An electron in a layer with a Coulomb-like wall potential and an electric field: Temple and Lehmann bounds

In effective atomic units, H = −½ d²/dz² + 1/z + ½z acts in the 1D continuum region 0 < z < 4, with ψ = 0 on both walls. The electric force is 0.5, towards the left wall. Enclose E, the lowest level.

Bounds, including intermediate ones, are rounded outwards (lower ones down, upper ones up). Gaps and percentages come from the printed numbers.

If E < ρ ≤ E₂, the second level, then (H − E)(H − ρ) ≥ 0. That gives Temple's E ≥ ⟨H⟩ − variance/(ρ − ⟨H⟩) whenever ⟨H⟩ < ρ. Since 1/z + ½z ≥ 1.41, and the second level without it is at least 1.233, E₂ ≥ 2.643. Rounding down, take ρ = 2.6.

Put z = 4x and write ψ = f(x). On 0 < x < 1,
  Hf = [−x f″ + (8 + 64x²)f]/(32x).
The measure is dx, and f needs f(0) = 0 and f(1) = 0. The first three basis functions are
  f₁ = x − x²,  Hf₁ = 5/16 − (1/4)x + 2x² − 2x³
  f₂ = x² − x³,  Hf₂ = −1/16 + (7/16)x − (1/4)x² + 2x³ − 2x⁴
  f₃ = x³ − x⁴,  Hf₃ = −(3/16)x + (5/8)x² − (1/4)x³ + 2x⁴ − 2x⁵
i, j | ⟨fᵢ, fⱼ⟩ | ⟨fᵢ, Hfⱼ⟩ | ⟨Hfᵢ, Hfⱼ⟩
1, 1 | 1/30 | 31/480 | 713/5376
1, 2 | 1/60 | 73/2240 | 697/10752
2, 2 | 1/105 | 17/840 | 3749/80640
1, 3 | 1/105 | 43/2240 | 6637/161280
2, 3 | 1/168 | 271/20160 | 1369/40320
3, 3 | 1/252 | 7/720 | 617/22176

Alone, f₁ has ⟨H⟩ = 31/16 ≈ 1.938 and variance 0.2249. Subtracting 0.2249/0.662 ≈ 0.340 gives E ≥ 1.598.
The 2×2 secular equation 1792ε² − 9184ε + 11063 = 0 has roots 1.9358 and 3.1893 (rounded up), so E ≤ 1.9358. Lehmann's vector, which maximizes the Temple bound, is near
  f = f₁ + f₂ = x − x³,
  Hf = 1/4 + (3/16)x + (7/4)x² − 2x⁴,
with ⟨H⟩ = 63/32 ≈ 1.9688 and variance 0.17660. Subtracting 0.17660/0.6312 ≈ 0.280 gives E ≥ 1.688.
The 3×3 secular equation 768ε³ − 8016ε² + 25556ε − 24899 = 0 has roots 1.9038, 3.1824 and 5.3515 (rounded up), so E ≤ 1.9038. Lehmann's vector is near
  f = f₁ + 5f₂ − 4f₃ = x + 4x² − 9x³ + 4x⁴,
  Hf = (43/16)x − (7/4)x² + 9x³ − 18x⁴ + 8x⁵,
with ⟨H⟩ = 909/472 ≈ 1.9258 and variance 0.03351. Subtracting 0.03351/0.6742 ≈ 0.0497 gives E ≥ 1.8761.

More polynomials close the gap, which is given relative to Δ = E₂ − E ≈ 1.09:
functions | Ritz upper | Temple with Ritz's vector | Lehmann lower | gap/Δ | seconds
1 | 1.94 | 1.59 | 1.59 | 0.32 | 0.002
2 | 1.94 | 1.54 | 1.68 | 0.24 | 0.003
3 | 1.904 | 1.837 | 1.879 | 0.023 | 0.003
4 | 1.8988 | 1.8849 | 1.8933 | 0.0050 | 0.004
6 | 1.898445 | 1.898309 | 1.898388 | 5.2e-5 | 0.006
8 | 1.8984429 | 1.8984370 | 1.8984408 | 1.9e-6 | 0.01
11 | 1.89844276519 | 1.89844276432 | 1.89844276494 | 2.3e-10 | 0.02

The lower bound that each floor gives, with three functions (the last is min Hψ/ψ for a polynomial with one node):
floor | ρ | Lehmann
potential's minimum | 2.643 | 1.8815
local energy | 2.99 | 1.8951
At ρ = 2.6, raising the lower bound from 1.879 to 1.89844276494 closes 78% of the 3-function gap.

The lowest level of H + gz is concave in g, with slope ⟨z⟩. Local-energy bounds put it above 1.917424 at g = 0.01, above 1.879379 at g = −0.01 and below 1.898443 at g = 0. The two chords give 1.8981 ≤ ⟨z⟩ ≤ 1.9064.